Density-matrix bounds for H₂CSiH as the Si–C bond stretches, (7e, 7o)

The model geometry is planar Cs, with these bond lengths in Å: Si–C 1.72; C–H1 1.09; C–H2 1.09; Si–H3 1.50. Angles: H1–C–Si 121°, H2–C–Si 123°, H3–Si–C 121°. Dihedral: H1–C–Si–H3 0°. From there Si–C is set to r = 1.5, 1.72, 2.1, 2.5, 2.9, 3.4 and 4.3 Å, the pieces moving rigidly. At each point H is the Coulomb Hamiltonian of 7 electrons in the 7 natural orbitals of a ²A′ CASSCF/def2-SVP solution, with 8 inner orbitals (7 a′, 1 a″) kept full. The orbitals are instead those of ²A″ at 2.5, 2.9, 3.4 and 4.3 Å. This finite model is defined by its integrals in double precision, and its lower bounds say nothing about the continuum.

Orbitals at 1.72 Å (Cs labels; main atomic weights):
1 (a′): σ(Si–C, Si–H3); Si 3s 47%, H3 1s 28%
2 (a′): σ(Si–C, Si–H3); Si 3p 36%, C 2p 29%, H3 1s 24%
3 (a″): π(Si–C); C 2p 55%, Si 3p 44%
4 (a′): on Si; Si 3p 64%, Si 3s 25%
5 (a″): π*(Si–C); Si 3p 55%, C 2p 45%
6 (a′): σ*(Si–C, Si–H3); Si 3p 28%, Si 3s 27%, H3 1s 16%
7 (a′): σ*(Si–C, Si–H3); Si 3p 55%, H3 1s 26%

E(r) is H's lowest doublet eigenvalue, in millihartree (mEh) from −328.313 hartree. The correlation energy will mean its depth below Φ, the high-spin determinant of these orbitals with most weight in that state. How do the lower bounds hold up along this path, and what do they prove about its shape?

Energy bounds are rounded outwards (lower ones down, upper ones up). The gaps and percentages that follow come from the printed numbers.

⟨H⟩ is linear in the one- and two-electron density matrices (the moments), so its minimum under conditions that every state obeys is a lower bound, here certified in interval arithmetic. The minimizing moments are called the optimum. With annihilators a, occupations n = a†a and their total N, ⟨B†B⟩ ≥ 0 for any linear combination B of monomials aa (D), a†a† (Q) or a†a (G). For aaa (T1) or a†aa (T2), the three-electron terms cancel in ⟨B†B + BB†⟩ ≥ 0. With S_z = S = 1/2, the sum rules are ⟨X(N↑ − 4)⟩ = ⟨X(N↓ − 3)⟩ = ⟨XS₊⟩ = 0 for X = 1 or a†a.

Full CI gives the trial state Ψ, which is numerically exact, so the gaps below are the lower bounds' own slack.
r | state | natural occupations | weight of Φ | correlation energy | E ≤
1.5 Å | ²A′ | 1.98 1.98 1.94 1.00 0.06 0.02 0.01 | 0.95 | 59.2 | −21.720
1.72 Å | ²A′ | 1.98 1.97 1.89 1.00 0.11 0.03 0.02 | 0.91 | 72.2 | −72.192
2.1 Å | ²A′ | 1.98 1.95 1.73 1.01 0.27 0.05 0.02 | 0.81 | 105 | −35.944
2.5 Å | ²A″ | 1.98 1.93 1.87 1.00 0.11 0.09 0.02 | 0.88 | 71.4 | 10.888
2.9 Å | ²A″ | 1.98 1.93 1.72 1.00 0.28 0.08 0.02 | 0.78 | 93.5 | 41.512
3.4 Å | ²A″ | 1.98 1.93 1.42 1.00 0.58 0.07 0.02 | 0.60 | 136 | 58.157
4.3 Å | ²A″ | 1.98 1.93 1.13 1.00 0.87 0.06 0.02 | 0.43 | 200 | 63.804
At 3.4 Å and 4.3 Å, Φ is a poor reference. It may lie well above the Hartree–Fock determinant, which would make the relative gaps there look smaller.

Lower bounds, with each gap as a share of the correlation energy:
r | DQ | DQG | DQG+T1 | DQG+T1+T2
1.5 Å | −142.0 (203%) | −28.46 (11%) | −23.330 (2.7%) | −21.852 (0.22%)
1.72 Å | −228.2 (216%) | −80.91 (12%) | −74.54 (3.3%) | −72.420 (0.32%)
2.1 Å | −292 (244%) | −49.35 (13%) | −40.20 (4.1%) | −36.549 (0.58%)
2.5 Å | −308 (447%) | 0.93 (14%) | 8.08 (3.9%) | 10.717 (0.24%)
2.9 Å | −362 (432%) | 32.14 (10%) | 38.99 (2.7%) | 41.333 (0.19%)
3.4 Å | −408 (343%) | 49.29 (6.5%) | 56.02 (1.6%) | 58.034 (0.090%)
4.3 Å | −465 (264%) | 55.68 (4.1%) | 62.165 (0.82%) | 63.740 (0.032%)
mean seconds | 0.3 | 0.5 | 0.9 | 7.1

Next is the DQG optimum, uncertified. An eigenvalue is the least value of a condition's mean square over B with coefficients of norm 1 (– if above −10⁻⁵). At 2.1 Å another doublet is so close that the optimum may resemble a mixture of states.
r | DQG gap | largest difference from Ψ's occupations | T1 eigenvalue | T2 eigenvalue | gap closed by T1
1.5 Å | 6.74 | 0.011 | −0.0079 | −0.012 | 76%
1.72 Å | 8.718 | 0.019 | −0.011 | −0.015 | 73%
2.1 Å | 13.406 | 0.074 | −0.014 | −0.023 | 68%
2.5 Å | 9.958 | 0.046 | −0.017 | −0.023 | 72%
2.9 Å | 9.372 | 0.036 | −0.025 | −0.032 | 73%
3.4 Å | 8.867 | 0.031 | −0.031 | −0.037 | 76%
4.3 Å | 8.124 | 0.029 | −0.030 | −0.037 | 80%

At 1.72 Å, Ψ has the leading weights |2221000⟩ 0.913, |2201200⟩ 0.040, |2211100⟩ 0.012 (digits are occupations of that point's natural orbitals, in order). The DQG optimum violates T1, for example on orbitals 2 [σ(Si–C, Si–H3)], 4 [on Si] and 6, 7 [σ*(Si–C, Si–H3)]. Take B₁ = a₇↓a₄↓a₂↓ and B₂ = a₇↓a₆↓a₂↓ (braces are anticommutators).
rounded mean of | Ψ | DQG
{B₁†, B₁} = n₂↓n₄↓n₇↓ + (1−n₂↓)(1−n₄↓)(1−n₇↓) = 1 − n₂↓ − n₄↓ − n₇↓ + n₂↓n₄↓ + n₂↓n₇↓ + n₄↓n₇↓ | 0.0075 | 0.0036
{B₂†, B₂} = n₂↓n₆↓n₇↓ + (1−n₂↓)(1−n₆↓)(1−n₇↓) | 0.0039 | 0.0022
{B₁†, B₂} = [n₂↓n₇↓ − (1−n₂↓)(1−n₇↓)]a†₄↓a₆↓ = −(1 − n₂↓ − n₇↓)a†₄↓a₆↓ | −0.0046 | −0.0063
In the last column the cross term's size exceeds the Cauchy–Schwarz limit √(0.0036×0.0022) = 0.0028. For B = B₁ + B₂, ⟨B†B + BB†⟩ = 0.0036 + 0.0022 − 2×0.0063 = −0.0068, against 0.0022 in Ψ. Alone, this 2×2 block gives E ≥ −80.77, closing 1.6% of the gap.

That optimum also violates T2, for example on orbitals 4 [on Si] and 6, 7 [σ*(Si–C, Si–H3)]. Take B₁ = a†₇↑a₇↓a₆↓ and B₂ = a†₇↑a₇↓a₄↓.
rounded mean of | Ψ | DQG
{B₁†, B₁} = n₆↓(1−n₇↑)n₇↓ + (1−n₆↓)n₇↑(1−n₇↓) = n₇↑ − n₆↓n₇↑ + n₆↓n₇↓ − n₇↑n₇↓ | 0.0038 | 0.0034
{B₂†, B₂} = n₄↓(1−n₇↑)n₇↓ + (1−n₄↓)n₇↑(1−n₇↓) | 0.0050 | 0.0017
{B₁†, B₂} = [(1−n₇↑)n₇↓ − n₇↑(1−n₇↓)]a†₆↓a₄↓ = −(n₇↑ − n₇↓)a†₆↓a₄↓ | −0.0021 | −0.0036
In the last column the cross term's size exceeds the Cauchy–Schwarz limit √(0.0034×0.0017) = 0.0024. For B = B₁ + B₂, ⟨B†B + BB†⟩ = 0.0034 + 0.0017 − 2×0.0036 = −0.0021, against 0.0046 in Ψ. Alone, this 2×2 block gives E ≥ −80.89, closing 0.2% of the gap.

At 2.1 Å, where the DQG gap is largest in mEh, Ψ has the leading weights |2221000⟩ 0.813, |2201200⟩ 0.095, |2211100⟩ 0.039. The DQG optimum violates T1, for example on orbitals 1 [σ(Si–H3)], 4 [on Si], 6 [σ*(Si–C)] and 7 [σ*(Si–H3)]. Take B₁ = a₇↑a₄↓a₁↓ and B₂ = a₇↓a₆↑a₁↓.
rounded mean of | Ψ | DQG
{B₁†, B₁} = n₁↓n₄↓n₇↑ + (1−n₁↓)(1−n₄↓)(1−n₇↑) = 1 − n₁↓ − n₄↓ − n₇↑ + n₁↓n₄↓ + n₁↓n₇↑ + n₄↓n₇↑ | 0.003 | −0.001
{B₂†, B₂} = n₁↓n₆↑n₇↓ + (1−n₁↓)(1−n₆↑)(1−n₇↓) | 0.005 | −0.001
{B₁†, B₂} = [n₁↓ + (1−n₁↓)]a†₄↓a†₇↑a₇↓a₆↑ = a†₄↓a†₇↑a₇↓a₆↑ | 0.002 | 0.003
The last column's −0.001 for B₁ is already impossible, and the cross term makes it worse. For B = B₁ − B₂, ⟨B†B + BB†⟩ = −0.001 − 0.001 − 2×0.003 = −0.008, against 0.004 in Ψ. Alone, this 2×2 block gives E ≥ −49.26, closing 0.7% of the gap.

That optimum also violates T2, for example on orbitals 1 [σ(Si–H3)], 2 [σ(Si–C)], 4 [on Si] and 6 [σ*(Si–C)]. Take B₁ = a†₂↑a₆↑a₁↓ and B₂ = a†₄↑a₆↑a₁↓.
rounded mean of | Ψ | DQG
{B₁†, B₁} = n₁↓(1−n₂↑)n₆↑ + (1−n₁↓)n₂↑(1−n₆↑) = n₂↑ − n₁↓n₂↑ + n₁↓n₆↑ − n₂↑n₆↑ | 0.026 | 0.018
{B₂†, B₂} = n₁↓(1−n₄↑)n₆↑ + (1−n₁↓)n₄↑(1−n₆↑) | 0.012 | 0.001
{B₁†, B₂} = −[n₁↓n₆↑ − (1−n₁↓)(1−n₆↑)]a†₄↑a₂↑ = (1 − n₁↓ − n₆↑)a†₄↑a₂↑ | −0.008 | −0.010
In the last column the cross term's size exceeds the Cauchy–Schwarz limit √(0.018×0.001) = 0.004. For B = B₁ + 2B₂, ⟨B†B + BB†⟩ = 0.018 + 4×0.001 − 4×0.010 = −0.018, against 0.042 in Ψ. Alone, this 2×2 block gives E ≥ −49.30, closing 0.4% of the gap.

At 4.3 Å, Ψ has the leading weights |2221000⟩ 0.426, |2201200⟩ 0.300, |2211100⟩ 0.230. The DQG optimum violates T1, for example on orbitals 2 [on Si], 3 [σ(Si–C)], 5 [σ*(Si–C)] and 6 [Si 3pπ]. Take B₁ = a₆↓a₅↑a₂↑ and B₂ = a₆↑a₃↓a₂↑.
rounded mean of | Ψ | DQG
{B₁†, B₁} = n₂↑n₅↑n₆↓ + (1−n₂↑)(1−n₅↑)(1−n₆↓) = 1 − n₂↑ − n₅↑ − n₆↓ + n₂↑n₅↑ + n₂↑n₆↓ + n₅↑n₆↓ | 0.002 | 0.007
{B₂†, B₂} = n₂↑n₃↓n₆↑ + (1−n₂↑)(1−n₃↓)(1−n₆↑) | 0.002 | 0.003
{B₁†, B₂} = [n₂↑ + (1−n₂↑)]a†₅↑a†₆↓a₆↑a₃↓ = a†₅↑a†₆↓a₆↑a₃↓ | 0.000 | −0.022
In the last column the cross term's size exceeds the Cauchy–Schwarz limit √(0.007×0.003) = 0.005. For B = B₁ + B₂, ⟨B†B + BB†⟩ = 0.007 + 0.003 − 2×0.022 = −0.034, against 0.004 in Ψ. Alone, this 2×2 block, the better of two tried, gives E ≥ 56.11, closing 5.3% of the gap.

One point's lower bound and another's upper bound enclose E(4.3 Å) − E(1.72 Å), which the trial energies put at 135.996.
conditions | at least | at most | width over that
DQG | 55.68 − (−72.192) = 127.872 | 63.804 − (−80.91) = 144.714 | 12%
DQG+T1 | 62.165 − (−72.192) = 134.357 | 63.804 − (−74.54) = 138.344 | 2.9%
DQG+T1+T2 | 63.740 − (−72.192) = 135.932 | 63.804 − (−72.420) = 136.224 | 0.21%
DQG proves that 1.72 Å is the lowest of these points in this orbital space, whereas DQ cannot rule out 1.5 Å, 2.1 Å, 2.5 Å, 2.9 Å, 3.4 Å or 4.3 Å.